Casimir bounds for Mn₆ as a 6-site fragment of the face-centred cubic lattice

Sites 1, 4 are Mn⁴⁺ (s = 3/2); sites 2, 3, 5, 6 are Mn³⁺ (s = 2). H = Σ J Sᵢ·Sⱼ over 8 bonds (model values, cm⁻¹):
J = 40 on 1–2, 3–4
J = 10 on 2–3, 2–5, 2–6, 3–5, 3–6, 5–6
Bound E₀, the lowest of its 10,000 energies, by splitting H into solvable pieces.

Bounds are rounded outwards (lower ones down, upper ones up). Gaps, the slack and its shares come from the printed numbers.

If H is a sum of pieces, E₀ is at least the sum of their lowest eigenvalues. S(A) sums the spins on the sites A, so S(A)² = Σ s(s+1) + 2Σ Sᵢ·Sⱼ. Two such spins of sizes a and b, coupled to c (written a ⊗ b → c), have S(A)·S(B) = [c(c+1) − a(a+1) − b(b+1)]/2. Images are under the 4 symmetries generated by (5 6) and (1 4)(2 3).

Minimizing each bond, E₀ ≥ −2×40×(3/2)×(2 + 1) − 6×10×2×(2 + 1) = −720. That would need S₂·S(1,3,5,6) = −4.5 − 3×6 = −22.5, below its minimum −17.

A star is a site with some of its neighbours. A linear program shares the couplings among stars:
  5 S₂·S(1,3,5,6) ≥ −5×2×(15/2 + 1) = −85; likewise S₃·S(2,4,5,6)
  5 S₅·S(2,3,6) ≥ −5×2×(6 + 1) = −70; likewise S₆·S(2,3,5)
  35 S₁·S₂ ≥ −35×(3/2)×(2 + 1) = −157.5; likewise S₃·S₄
Pairs in several pieces get their full J: 35 + 5 = 40 on 1–2; 2×5 = 10 on 2–3, 2–5, 5–6 (and pairs equivalent by symmetry). So E₀ ≥ −2×85 − 2×70 − 2×157.5 = −625. No weights do better: ⟨Sᵢ·Sⱼ⟩ = −4.5 on 1–2, 3–4; −4 on 2–3; −4.25 on 2–5, 2–6, 3–5, 3–6; −5.5 on 5–6 obeys all such inequalities at this energy. But it makes S(2,3,5,6)² = 24 + 2×(−4 − 4×4.25 − 5.5) = −29, below its minimum 0.

Adding triangles and tetrahedra:
  5 S(2,3,5,6)² ≥ 0
  40 S₁·S₂ ≥ −40×(3/2)×(2 + 1) = −180; likewise S₃·S₄
Subtract the squares' s(s+1) terms, 20×6 = 120. So E₀ ≥ −2×180 − 120 = −480. Bicliques such as S(2,3)·S(5,6) gain nothing.

S(A)², S(B)² and S(A)·S(B) commute, so mixed pieces are solvable too, bonded or not:
  5 S₂·S(1,3,5,6) + (10/7) S(1,3,5,6)² is least at 2 ⊗ 7/2 → 3/2: 5×(−9) + (10/7)×(63/4) = −45/2 [2 images]
  −(20/7) S₁·S(3,5,6) + (15/14) S(3,5,6)² is least at 3/2 ⊗ 2 → 7/2: −(20/7)×3 + (15/14)×6 = −15/7 [2 images]
  35 S₁·S₂ ≥ −35×(3/2)×(2 + 1) = −315/2; likewise S₃·S₄
Pairs in several pieces get their full J: 35 + 5 = 40 on 1–2; 20/7 − 20/7 = 0 on 1–3, 1–5; 2×5 = 10 on 2–3; 5 + 20/7 + 15/7 = 10 on 2–5; 2×20/7 + 2×15/7 = 10 on 5–6 (and pairs equivalent by symmetry). Subtract the squares' s(s+1) terms, 15×6 + (20/7)×(15/4) = 705/7. So E₀ ≥ −2×45/2 − 2×15/7 − 2×315/2 − 705/7 = −465.

Any state's mean energy bounds E₀ from above. A collinear state with 2, 3 down frustrates 2–3, 5–6 and gives −2×120 − 4×40 + 2×40 = −320. In a coupled state Sᵢ acts as gᵢS(A) (projection theorem), with g = 1 at first. Joining A to B adds the energy K times the product S(A)·S(B), where K = Σ J gᵢgⱼ over the bonds between them:
  S₃ with S₄, 2 ⊗ 3/2 → 1/2: product (0.75 − 6 − 3.75)/2 = −4.5, K = 40, energy −180; g scales by (6 − 4.5)/0.75 = 2 and −1.
  S₅ with S₆, 2 ⊗ 2 → 0: product (0 − 6 − 6)/2 = −6, K = 10, energy −60.
  S₁ with S(3,4), 3/2 ⊗ 1/2 → 2: product (6 − 3.75 − 0.75)/2 = 0.75, K = 0, energy 0; g scales by (3.75 + 0.75)/6 = 3/4 and 1/4.
  S(1,3,4) with S₂, 2 ⊗ 2 → 0: product (0 − 6 − 6)/2 = −6, K = 40×(3/4) + 10×(1/2) = 35, energy −210.
So E₀ ≤ −180 − 60 − 210 = −450, with S = 0.

method | certified E₀ | relative gap to −453.49
8 bonds | ≥ −720.00 | 59%
+ 30 stars | ≥ −625.00 | 38%
+ 5 triangles and tetrahedra | ≥ −480.00 | 5.8%
+ 3 bicliques | ≥ −480.00 | 5.8%
6 pieces as above | ≥ −465.00 | 2.5%
SDP, ⟨O†O⟩ ≥ 0 for O linear in the spins (7 moments, <0.1 s) | ≥ −499.48 | 10%
SDP, O quadratic (51 moments, <0.1 s) | ≥ −453.75 | 0.057%
collinear | ≤ −320.00 | 29%
coupled | ≤ −450.00 | 0.77%
diagonalization (blocks ≤ 216, <0.1 s) | −453.50 to −453.49 | 0

Uncertified ⟨Sᵢ·Sⱼ⟩, averaged over images, in the ground state (coupled state in brackets): −4.46 (−4.50) on 1–2, −3.67 (−3.00) on 2–3, 0.00 (0.00) on 2–5, −6.00 (−6.00) on 5–6. The last split's slack, −453.49 + 465 = 11.51, divides among its pieces by how far their means in that state (from unrounded correlations) exceed their minima:
piece | mean | minimum | share with images
−(20/7) S₁·S(3,5,6) + (15/14) S(3,5,6)² | 0.34 | −15/7 | 43%
5 S₂·S(1,3,5,6) + (10/7) S(1,3,5,6)² | −20.64 | −22.5 | 32%
35 S₁·S₂ | −156.1 | −157.5 | 24%
Rounding makes the shares total 99%.

Diagonalization finds S = 0 for the ground state. It puts other total spins, led by 1, above −447.82, so at least 5.67 cm⁻¹ higher.